Weighted clusters for the spin-1/2 XXZ model on the J₁–J₂ body-centred cubic lattice, J = (1, 1), Δ = 2

Spins 1/2 sit on the infinite J₁–J₂ body-centred cubic lattice. Its 3D cell has one site (A), and A(1,0,0) is A shifted by (1,0,0) cells. Each cell's seven bonds form two symmetry classes:
class 1, J₁ = 1: A–A(1,0,0), A–A(0,1,0), A–A(0,0,1), A–A(1,1,1) (first neighbours, making a connected net)
class 2, J₂ = 1: A–A(1,1,0), A–A(1,0,1), A–A(0,1,1) (second neighbours, making separate nets)
H = Σ J (SˣᵢSˣⱼ + SʸᵢSʸⱼ + Δ SᶻᵢSᶻⱼ) counts each bond once, with Δ = 2 and ħ = 1. Bound the ground-state energy per site, e.

Bounds are rounded outwards (lower ones down, upper ones up). Unless stated otherwise, gaps and percentages come from the printed numbers.

Let t₁, t₂ be the means of ⟨SˣSˣ + SʸSʸ⟩ over each class and z₁, z₂ those of ⟨SᶻSᶻ⟩ over each class. Then e = 4t₁ + 3t₂ + 8z₁ + 6z₂. One bond splits by its total Sᶻ, with levels −1, 0, 0.5. Term by term, e ≥ −7 × 1 = −7.0000.

Any state bounds e from above. These repeat a unit along the given cell vectors, perhaps with commuting or disjoint gates on top, so that interval arithmetic can evaluate them on the infinite lattice.
optimized unit | repeated by | e ≤
four unentangled spins | (1,1,2) (1,−1,0) (0,1,−1) | −1.5 + 10⁻⁶
four spins with 28 commuting gates exp(−iθSᶻSᶻ), one a bond, in local axes | (1,1,2) (1,−1,0) (0,1,−1) | −1.5977
one 16-site cluster | (2,2,0) (2,0,2) (0,2,2) | −1.5527
one 16-site cluster joined by four 4-site gates | (2,2,0) (2,0,2) (0,2,2) | −1.5724

For Anderson's cluster bound, spread one cell's total couplings, 4 for t₁, 3 for t₂, 8 for z₁ and 6 for z₂, over the matching terms in a cluster, to make an operator W. Averaged over its symmetry copies, ⟨W⟩ = e in the ground state, so e ≥ λ for its lowest eigenvalue λ. The weights can be tuned, and other terms added with weights that cancel over equivalent places, since neither changes that average. These are six of 50 clusters tried with tuned weights, each the best trade-off of bound and simplicity in its size range, except IV, picked as a weaker contrast:
I, a triangle with two of its 25 neighbours: A, A(1,0,0), A(0,0,−1), A(1,1,0), A(0,−1,−1)
II, a triangle with four of its 25 neighbours: A, A(1,0,0), A(0,0,−1), A(1,1,0), A(0,−1,−1), A(1,0,1), A(−1,0,−1)
III, a class-2 square with five of its 34 neighbours: A, A(1,1,0), A(1,0,−1), A(0,−1,−1), A(0,0,−1), A(0,1,0), A(1,1,−1), A(−1,−1,−1), A(0,−1,−2)
IV, A with eight of its 14 neighbours: A, A(1,0,0), A(−1,0,0), A(0,1,0), A(0,−1,0), A(0,0,1), A(0,0,−1), A(1,1,1), A(−1,−1,−1)
V, a triangle with nine of its 25 neighbours: A, A(1,0,0), A(0,0,−1), A(1,0,−1), A(1,1,0), A(0,−1,−1), A(1,0,1), A(−1,0,−1), A(0,1,0), A(0,−1,0), A(1,1,1), A(−1,−1,−1)
VI, a class-2 square with ten of its 34 neighbours: A, A(1,1,0), A(1,0,−1), A(0,−1,−1), A(1,0,0), A(0,0,−1), A(0,1,0), A(0,−1,0), A(2,1,0), A(1,1,1), A(1,1,−1), A(1,−1,−1), A(−1,−1,−1), A(0,−1,−2)

The table has certified lower bounds on e, with the number of free weights in brackets. The gap is from a row's best bound to the best trial state's energy, relative to that energy's magnitude, 1.5977.
cluster | sites | bonds by class | equal weights | tuned weights | added pair terms | added four-site terms | gap | seconds
I | 5 | 6+3 | −2.3661 | −2.1530 (4) | none free | −2.1404 (6) | 34% | 0.1
II | 7 | 8+5 | −2.4537 | −1.8916 (8) | −1.8781 (10) | −1.8382 (30) | 15% | 0.5
III | 9 | 12+8 | −1.9300 | −1.8099 (4) | −1.7998 (6) | −1.7584 (38) | 10% | 2
IV | 9 | 8+12 | −2.0612 | none free | none free | none free | 29% | 0.4
V | 12 | 22+13 | −1.8893 | −1.7363 (22) | −1.7017 (38) | not run | 6.5% | 27
VI | 14 | 24+17 | −1.8334 | −1.6903 (8) | −1.6844 (12) | not run | 5.4% | 9
On VI, tuned weights close 61% of the gap from −1.8334 and added pair terms 2.5%. The 7 sites of II beat the 9 of IV by 0.223.

Number the sites of III from 1 to 9. Each row's terms share its weight evenly.
for | terms | equal weight | mean in a ground state of that W | tuned weight
t₁ | 1–5, 2–5, 3–5, 4–5 | 4/3 | −0.005 | 2.9
t₁ | 1–6, 1–8, 2–6, 2–7, 3–7, 3–9, 4–8, 4–9 | 8/3 | −0.030 | 1.1
t₂ | 1–2, 1–4, 2–3, 3–4 | 1.5 | −0.263 | 0.43
t₂ | 5–6, 5–7, 5–8, 5–9 | 1.5 | −0.136 | 2.57
z₁ | 1–5, 2–5, 3–5, 4–5 | 8/3 | −0.004 | 4.24
z₁ | 1–6, 1–8, 2–6, 2–7, 3–7, 3–9, 4–8, 4–9 | 16/3 | −0.001 | 3.76
z₂ | 1–2, 1–4, 2–3, 3–4 | 3 | −0.196 | 0.5
z₂ | 5–6, 5–7, 5–8, 5–9 | 3 | −0.214 | 5.5
Equal weights let t₂ be −0.263 on 1–2 but −0.136 on the equivalent 5–6. Tuning gives these two terms the weights 0.11 and 0.64, and both means become −0.118 in a mixture of the tuned W's lowest states. For total Sᶻ = 1/2, 3/2, 5/2, 7/2, 9/2, W's lowest levels are −1.8096, −1.8099, −1.7567, −1.5960, 3.5000. With these rounded weights, interval Cholesky factorization proves W ≥ −1.8100, so e ≥ −1.8100. The table's −1.8099 comes from a separate certificate, with the weights tuned to seven decimals.

That optimum still tells apart operators that the lattice makes equivalent. Added terms equalize the sets (a) and (b) in turn.
set | added terms | mean just before its turn | weight
(a) | Sᶻ₁Sᶻ₃, Sᶻ₂Sᶻ₄ | 0.189 | −0.8
(a) | Sᶻ₆Sᶻ₇, Sᶻ₆Sᶻ₈, Sᶻ₈Sᶻ₉, Sᶻ₇Sᶻ₉ | 0.218 | 0.8
(b) | SˣSˣ + SʸSʸ on 1–3, 2–4 | 0.019 | −0.2
(b) | SˣSˣ + SʸSʸ on 6–7, 6–8, 7–9, 8–9 | 0.024 | 0.2
The eight earlier weights are now 3, 1, 0.6, 2.4, 4.2, 3.8, 0.4, 5.6. With this rounding, W ≥ −1.8007, so e ≥ −1.8007, a gain of 0.0093. With unrounded weights, the two steps bring 94% and 6% of the gain. The table's −1.7998 comes from a separate certificate, with the weights tuned to seven decimals.

The best lower bound is the table's entry for VI with added pair terms, whose certificate isn't printed. So −1.6844 ≤ e ≤ −1.5977, which is 0.0977 to 0.1844 below the unentangled state's −1.5.
uncertified mean | optimum of cluster VI | best trial state | difference × coefficient in e
t₁ | −0.0323 | −0.0133 | 0.0760
t₂ | −0.0778 | −0.0398 | 0.1140
z₁ | −0.0049 | −0.0006 | 0.0344
z₂ | −0.2137 | −0.2368 | −0.1386
The last column adds up to 0.0858, which differs from cluster VI's gap of 0.0867 owing to rounding.

Retuning cluster V, without added terms, at other values of Δ gives these bounds, beside its uncertified means:
Δ | e ≥ | t₁ | t₂ | z₁ | z₂
0.5 | −1.0360 | −0.01 | −0.29 | −0.005 | −0.07
1 | −1.1645 | −0.02 | −0.24 | −0.01 | −0.12
1.5 | −1.4264 | −0.02 | −0.16 | −0.003 | −0.19
2.5 | −2.0695 | −0.02 | −0.10 | −0.001 | −0.23
3 | −2.4154 | −0.02 | −0.08 | −0.001 | −0.23
4 | −3.1274 | −0.01 | −0.06 | −0.001 | −0.24
Used as a trial state at another Δ, the original ground state has energy e + (4z₁ + 3z₂)(Δ − 2), which can't be below that row's bound. Since e ≤ −1.5977, Δ = 4 gives 4z₁ + 3z₂ ≥ (−3.1274 + 1.5977)/2 ≥ −0.765 and Δ = 1 gives 4z₁ + 3z₂ ≤ (−1.1645 + 1.5977)/(−1) ≤ −0.433.